Weighted Anderson clusters for the spin-(½, 1, 1, ½) Heisenberg orthogonal-dimer chain

Each cell n ∈ ℤ has spins aₙ, bₙ, cₙ and dₙ of lengths ½, 1, 1 and ½ (ħ = 1), and

H = Σₙ [aₙ·bₙ + aₙ·cₙ + bₙ·dₙ + cₙ·dₙ − bₙ·cₙ − dₙ·aₙ₊₁].

Bound the ground-state energy per cell, e, by sharing each coupling among its copies in a finite cluster, equally and then optimally.

Gaps and percentage ranges come from the printed, rounded bounds, and the ranges are rounded outwards (lower ends down, upper ends up).

If the translates of K add up to H, then e is at least K's lowest level. All bounds are verified and rounded outwards. On the consecutive sites a₁, b₁, c₁, d₁, a₂ (written a₁…a₂), equal shares give

K = a₁·b₁ + a₁·c₁ + b₁·d₁ + c₁·d₁ − b₁·c₁ − d₁·a₂.

The sectors of K begin at −4.25 for total spin ½ (6 multiplets), −3.964 for 3/2 (7), −2.138 for 5/2 (4) and 0.75 for 7/2 (1). So e ≥ −4.25.

On a₁…b₂, equal shares give

K = (1/2) (a₁·b₁ + a₂·b₂) + a₁·c₁ + b₁·d₁ + c₁·d₁ − b₁·c₁ − d₁·a₂.

The sectors of K begin at −4.139 for total spin ½ (13 multiplets), −4.2553 for 3/2 (17), −3.383 for 5/2 (12), −1.778 for 7/2 (5) and 0.75 for 9/2 (1). So e ≥ −4.256.

The lowest multiplet has ⟨a₁·b₁⟩ = −0.67 and ⟨a₂·b₂⟩ = −0.93. To first order, moving part of a positive coupling to a copy with a higher mean raises the level. Optimizing and rounding gives

K = 0.75 a₁·b₁ + 0.25 a₂·b₂ + a₁·c₁ + b₁·d₁ + c₁·d₁ − b₁·c₁ − d₁·a₂.

The sectors of K begin at −4.098 for total spin ½, −4.2063 for 3/2, −3.665 for 5/2, −1.931 for 7/2 and 0.75 for 9/2. So e ≥ −4.207.

Matrix-product states of bond dimension χ give e ≤ −3.797 (χ = 2), −4.1040 (χ = 4) and −4.1048 (χ = 8 to 48). For 11 of the 22 clusters tried, picked by their results, the table has the lower bound with equal shares, that level's total spin, and the bound with optimized shares. A gap is the distance to −4.1048 as a fraction of |e| ≈ 4.1048.

cluster | spins | states | equal shares | total spin | gap | optimized | gap | time
a₁…a₂ | 5 | 72 | −4.25 | ½ | 3.5% | −4.25 | 3.5% | 0.02 s
b₁…c₂ | 6 | 324 | −4.125 | 3 | 0.49% | −4.125 | 0.49% | 0.02 s
a₁…c₂ | 7 | 648 | −4.126 | 5/2 | 0.52% | −4.118 | 0.32% | 0.05 s
a₁…d₂ | 8 | 1296 | −4.130 | 2 | 0.61% | −4.1115 | 0.16% | 0.1 s
b₁…a₃ | 8 | 1296 | −4.169 | 2 | 1.6% | −4.118 | 0.32% | 0.1 s
c₁…b₃ | 8 | 1296 | −4.384 | 2 | 6.8% | −4.193 | 2.1% | 0.1 s
d₁…c₃ | 8 | 1296 | −4.169 | 2 | 1.6% | −4.118 | 0.32% | 0.1 s
a₁…a₃ | 9 | 2592 | −4.171 | 3/2 | 1.6% | −4.1115 | 0.16% | 0.4 s
b₁…c₃ | 10 | 11664 | −4.1143 | 4 | 0.23% | −4.1142 | 0.23% | 2 s
a₁…b₃ | 10 | 7776 | −4.196 | 5/2 | 2.2% | −4.1115 | 0.16% | 2 s
c₁…a₄ | 11 | 15552 | −4.230 | 2 | 3.1% | −4.1115 | 0.16% | 22 s

So −4.1115 ≤ e ≤ −4.1048. The lower bound comes from the row a₁…d₂, whose shares are listed below. Optimized, a₁…d₂ already beats the −4.1143 of ten spins with equal shares. The cluster c₁…b₃, which cuts a₁·c₁, b₁·d₁, b₁·c₁ on the left and a₃·c₃, b₃·d₃, b₃·c₃ on the right, leaves an optimized gap of 0.0882, which is 13 times the 0.0067 of a₁…d₂, which cuts d₀·a₁ on the left and d₂·a₃ on the right. On a₁…d₂ optimizing gains 0.0185. With the rest kept equal, reweighting aₙ·bₙ, aₙ·cₙ, bₙ·dₙ and cₙ·dₙ alone recovers over 99.9% of the unrounded gain; bₙ·cₙ alone, under 0.1%.

On a₁…d₂, the rounded shares below, listed from left to right, prove e ≥ −4.1115. At the optimum, some state of the lowest level gives all copies of a term one mean. The means are uncertified.

term | copies' means at equal shares | new shares | common mean at the optimum | trial state
aₙ·bₙ | −0.75, −0.73 | 0.12, 0.88 | −0.741 | −0.741
aₙ·cₙ | −0.75, −0.73 | 0.12, 0.88 | −0.741 | −0.741
bₙ·dₙ | −0.73, −0.75 | 0.88, 0.12 | −0.741 | −0.741
cₙ·dₙ | −0.73, −0.75 | 0.88, 0.12 | −0.741 | −0.741
bₙ·cₙ | 1.00, 1.00 | −0.5, −0.5 | 1.000 | 1.000
dₙ·aₙ₊₁ | 0.18 | −1 | 0.149 | 0.139

The classical energy is −3.25, so fluctuations deepen it by 26.3 to 26.6%. Linear spin-wave theory gives −4.0222, above [−4.1115, −4.1048].

With coupling J on bₙ·cₙ and dₙ·aₙ₊₁, the cluster a₁…b₂ has these rounded best shares. The upper bounds use χ ≤ 16.

J | equal-share bound | shares of aₙ·bₙ | e ≥ | e ≤
−0.25 | −3.421 | 0.9, 0.1 | −3.303 | −3.268
−0.5 | −3.691 | 0.9, 0.1 | −3.599 | −3.542
−1.5 | −4.841 | 0.75, 0.25 | −4.812 | −4.680
−2 | −5.438 | 0.7, 0.3 | −5.422 | −5.266